The vertical singlet–triplet gap of 2-thiouracil, by partitioning

2-Thiouracil, C₄H₄N₂OS, is the planar ring NH–C(S)–NH–C(O)–CH–CH, numbered 1 to 6 in that order, with S7 on C2 and O8 on C4. The ring atoms lie on a circle in the yz plane, with z pointing from its centre to N1 and numbers increasing from +z towards +y, and outside bonds are radial. It has N1–C2 = 1.37, C2–N3 = 1.37, N3–C4 = 1.40, C4–C5 = 1.47, C5–C6 = 1.36, C6–N1 = 1.37, C2–S7 = 1.67, C4–O8 = 1.22, N–H = 1.01 and C–H = 1.09 Å. Ĥ is the Coulomb Hamiltonian of 10 π electrons (56 more are frozen) in 8 orbitals: π₁² π₂² π₃² π₄² π₅² of Hartree–Fock (RHF) in cc-pVDZ, and the 3 virtual π combinations closest to the STO-3G space. Its rounded integrals define a finite-basis problem, not the continuum one. Energies are in mEh, with totals counted from E(RHF) = −735.139 Eh. The Fock levels are π₁ −659, π₂ −567 (33% on N1), π₃ −495 (32% on N3), π₄ −388, π₅ −329 (63% on S7), π₆ 166 (31% on C6), π₇ 187 (33% on C2) and π₈ 368 (31% on C4). Percentages are uncertified weights of orbitals on atoms and, below, of vectors in excitations i → a of the RHF determinant (only the largest are listed). The active orbitals are then relaxed to minimize the mean energy of the two states below (CASSCF), and keep their names.

Bound G = E(triplet) − E(singlet) between the lowest states of each spin in these orbitals (labels in Cs), from growing sets of perturbatively selected configurations. Bounds are rounded outwards. Widths are taken from the printed bounds; other table entries, intermediate steps and diagnostics use unrounded values.

As an exception, the bounds on G come from the printed bounds on the two energies. The Ritz bound U is rounded up.

Each set starts from the heaviest configuration in its spin's lowest state, as found by an untimed diagonalization. The kept configurations give a Ritz bound U, with residual r. Replacing Ĥ's block among the others by anything smaller gives a lower bound, as a small Schur complement. Two choices are a flat floor q, and a scaled diagonal U + κ(D − U), with D each configuration's mean energy. The best q and κ are found from that whole block, and proved by Cholesky factorizations. For small r, the scaled bound is usually about U − e₂/κ, where e₂ = Σr²/(D − U) is the second-order correction.

The singlet (1176 ¹A′ states) starts from RHF's occupations. Its largest second-order terms are 3.64 (π₃ π₄ → π₆ π₈), 3.50 (π₄² → π₆²) and 2.80 (π₄² → π₇²). With a residual norm of 240.90 and q = 149, the flat bound is 75.95 − √(73.05² + 240.90²) ≈ −175.8.
kept | ms | U | ‖r‖ | q | flat bound | e₂ | κ | scaled bound | state that limits κ
1 | 430 | 2.9 | 241 | 149 | −175.8 | 60.9 | 0.30 | −132.8 | 18% π₅² → π₆²
7 | 520 | −9.7 | 225 | 156 | −168.5 | 49.7 | 0.34 | −120.7 | 24% π₅ → π₆
24 | 540 | −31.2 | 184 | 166 | −152.7 | 30.9 | 0.41 | −101.8 | 40% π₅ → π₆
81 | 390 | −59.4 | 100 | 212 | −106.4 | 7.09 | 0.50 | −75.5 | 4.2% π₂ π₅ → π₆²
220 | 400 | −65.2 | 60.3 | 557 | −72.0 | 1.99 | 0.56 | −69.2 | 5.3% π₄ π₅² → π₆ π₇²
529 | 1000 | −67.16 | 27.9 | 678 | −68.32 | 0.392 | 0.66 | −67.80 | 7.1% π₂² π₅ → π₇² π₈
With 220 kept, the scaled bound is 1.6 under the uncertified −67.595, and the flat one 4.4. Plain U − e₂ is no bound: with 1 kept it gives −58.0, above that −67.595.

The triplet (1512 ³A′ states) starts from π₅ → π₆. Left outside is a state that is 55% π₄ → π₆, too low for a useful κ. With a residual norm of 251.08 and q = 93, the flat bound is 146.42 − √(53.42² + 251.08²) ≈ −110.3.
kept | ms | U | ‖r‖ | q | flat bound | e₂ | κ | scaled bound | state that limits κ
1 | 1100 | 199.9 | 251 | 93 | −110.3 | – | – | – | 55% π₄ → π₆
6 | 1100 | 150.0 | 234 | 250 | −40.2 | 68.5 | 0.26 | −0.6 | 23% π₄ π₅ → π₆²
31 | 1100 | 117.7 | 193 | 278 | −24.3 | 36.9 | 0.32 | 10.8 | 32% π₄ π₅ → π₆²
96 | 890 | 97.4 | 151 | 320 | −1.9 | 19.8 | 0.42 | 43.9 | 39% π₄ π₅ → π₆²
280 | 860 | 80.8 | 96.1 | 468 | 49.8 | 6.78 | 0.57 | 66.7 | 17% π₂ π₄ → π₆²
681 | 1800 | 73.9 | 40.5 | 693 | 70.8 | 0.941 | 0.65 | 72.2 | 4.8% π₁ π₃ π₅² → π₆² π₇²
With 280 kept, the scaled bound is 6.1 under the uncertified 72.772, and the flat one 23. Plain U − e₂ is no bound: with 6 kept it gives 81.5, above that 72.772. Ignoring the signs outside the kept 280, as Gershgorin's discs do, would cut κ from 0.57 to −1.31.

Row by row, with the better lower bound, G lies in [−113.2, 332.7], [9.1, 270.7], [42.0, 219.5], [103.3, 172.9], [131.9, 150.0] and [139.36, 141.70]. The last is [3.792, 3.856] eV, with a width of 1.7% of the uncertified |G| = 140.4 mEh. In this space the singlet is lower, as row 2 is the first to show.